Temple's bound for an excited level of Be₂H₆¹³⁺ as a piece of the triangular lattice

Nuclei 1–8, of charges 1, 1, 1, 4, 4, 1, 1, 1, are fixed in the xy plane at (0,2), (2,0), (2,2), (3,1), (5,1), (6,0), (6,2) and (8,2), with x in units of 0.25 and y in units of 0.25√3. An electron in ℝ³, at distances r₁, …, r₈ from them, has H = −½Δ − 1/r₁ − 1/r₂ − 1/r₃ − 4/r₄ − 4/r₅ − 1/r₆ − 1/r₇ − 1/r₈ in atomic units. We enclose the lowest level E that transforms like x under C₂v, about the centroid, from a trial function's mean ⟨H⟩ and variance σ².

Bounds are rounded outwards (lower ones down, upper ones up), and gaps come from the printed numbers. Each basis's ⟨H⟩ and Eckart's numerator are rounded up, and ρ and Eckart's denominator down.

The point group C₂v makes the sites within {1,8}, {2,6}, {3,7} and {4,5} equivalent. The distances, which the sums use unrounded, are
site | to 1 | to 2 | to 3 | to 4 | to 5 | to 6 | to 7 | to 8 | others' charge/distance, summed
1 | 0 | 1 | 0.5 | 0.866 | 1.32 | 1.73 | 1.5 | 2 | 12.4
2 | 1 | 0 | 0.866 | 0.5 | 0.866 | 1 | 1.32 | 1.73 | 17.1
3 | 0.5 | 0.866 | 0 | 0.5 | 0.866 | 1.32 | 1 | 1.5 | 18.2
4 | 0.866 | 0.5 | 0.5 | 0 | 0.5 | 0.866 | 0.866 | 1.32 | 16.2

All trial functions below have E's symmetry. If ρ is at most the next level of that symmetry, then ⟨(H−E)(H−ρ)⟩ ≥ 0, so E ≥ ⟨H⟩ − σ²/(ρ − ⟨H⟩) once ⟨H⟩ < ρ. Birman–Schwinger with N Sturmian shells on each of the 8 sites and a bounded tail certifies these floors under the first three such levels:
N | lowest | second | third | time
2 | −25.9 | −16.5 | −15.3 | 20 ms
4 | −20.3 | −11.7 | −10.8 | 30 ms
6 | −19.4 | −11.1 | −10.1 | 90 ms
8 | −19.2 | −11.0 | −9.88 | 0.3 s
12 | −19.08 | −10.89 | −9.788 | 7.2 s
So take ρ = −10.9.

As a first trial function u, add up
−e^(−3rᵢ²) + e^(−25rᵢ²) for i = 2, and its negative for i = 6;
−e^(−3rᵢ²) + e^(−25rᵢ²) for i = 3, and its negative for i = 7;
10e^(−3rᵢ²) + 9e^(−25rᵢ²) for i = 4, and its negative for i = 5.
With T = −½Δ and V = T − H, normalized u has ⟨T⟩ = 12.51, ⟨V⟩ = 30.97, ‖Tu‖² = 375, 2⟨Tu,Vu⟩ = 1174 and ⟨V²⟩ = 1247. So ⟨H⟩ is in [−18.46, −18.45] and σ² = ‖Hu‖² − ⟨H⟩² ≈ 375 − 1174 + 1247 − 340, from unrounded integrals, is at most 108, which gives E ≥ −18.46 − 108/7.55 ≥ −32.8.

Now give each site Gaussians with exponents 0.25×2.5ʲ, j = 0–32 for s, 0–16 for p, 0–7 for d and 2–5 for f, and keep their combinations of that symmetry; the interval integrals take 69 s. Temple uses the Ritz vector, and Lehmann's bound is Temple's maximized over the basis, which grows in j or in angular momentum, whichever gives the smaller σ². The split is the percentage of σ² within 0.025 of a site, from 0.025 to 0.25, and beyond 0.25 (uncertified).
basis | size | ⟨H⟩ | σ² ≤ | split | Temple | Lehmann | its gap/(−E)
s, j≤4 | 20 | −18.48 | 92.9 | 42/52/6 | −30.8 | −21.6 | 16%
s, j≤7 | 32 | −19.00 | 52.6 | 87/12/1 | −25.5 | −20.9 | 10%
s, j≤11 | 48 | −19.014 | 10.8 | 92/6/2 | −20.35 | −19.88 | 4.6%
s, j≤16 | 68 | −19.014 | 1.90 | 54/33/13 | −19.25 | −19.24 | 1.2%
s, j≤21 | 88 | −19.014 | 1.03 | 14/62/24 | −19.15 | −19.13 | 0.61%
sp, j≤21 | 224 | −19.0313 | 0.150 | 70/17/13 | −19.050 | −19.048 | 0.088%
sp, j≤26 | 244 | −19.03132 | 0.0567 | 22/45/33 | −19.0383 | −19.0375 | 0.032%
spd, j≤26 | 340 | −19.03176 | 0.0135 | 79/12/9 | −19.0335 | −19.0334 | 0.0086%
spd, j≤32 | 364 | −19.031762 | 0.00374 | 23/45/32 | −19.03223 | −19.03215 | 0.0020%
spdf, j≤32 | 428 | −19.031774 | 0.00144 | 50/22/28 | −19.03196 | −19.03194 | 0.00087%
In the last row Temple's bound is 0.00144/8.13 ≈ 0.00018 under ⟨H⟩, and beats the Sturmian floor −19.08.

Raising the top exponent from 5960 to 582077 divides σ² by 5.7 and lifts Temple's bound by 1.1, while the unrounded ⟨H⟩ moves by 7×10⁻⁵. A missing cusp costs variance in proportion to (charge × ψ)² at the site. The best ψ has |ψ| = 0.19 at {1,8}, |ψ| = 0.67 at {2,6}, |ψ| = 0.76 at {3,7} and |ψ| = 3.7 at {4,5}, which, counting every site, predicts shares of <1%, <1%, <1% and 100%; within 0.025 of the sites, the row s, j≤11 has <1%, <1%, <1% and 99%. In the row s, j≤4, Lehmann's vector cuts Temple's error, measured from −19.031774, 4.6-fold although only 40% of it is the wanted state; 40% is the last row's second Ritz state, at −10.9.

Leaving out some of the 428 functions moves the two unrounded bounds as follows:
left out | ⟨H⟩ rises by | Lehmann falls by
j>11 | 6.1×10⁻⁵ | 0.29
exponents up to 0.625 | 2.1×10⁻⁶ | 5.8×10⁻⁶
p | 0.0015 | 0.030
d | 0.00023 | 0.0028
f | 1.2×10⁻⁵ | 0.00021
those on {1,8} | 0.00021 | 0.0010
those on {2,6} | 0.0024 | 0.012
those on {3,7} | 0.0029 | 0.011
those on {4,5} | 0.78 | 0.69

With ρ = −16.5 from N = 2, Temple's last gap would be 0.00057 in place of 0.00018. Lehmann's method with two levels under ρ = −9.79 gives E ≥ −19.03192. Its floor for the second level of this symmetry, with the second Ritz value, puts that level in [−10.87408, −10.87378], which is [8.15769, 8.15814] above E. By Eckart's inequality, at most (⟨H⟩ − E)/(ρ − E) ≤ 0.00015/8.13 ≤ 1.9×10⁻⁵ of the last Ritz vector's squared norm lies outside the true state. Altogether −19.03192 ≤ E ≤ −19.031774.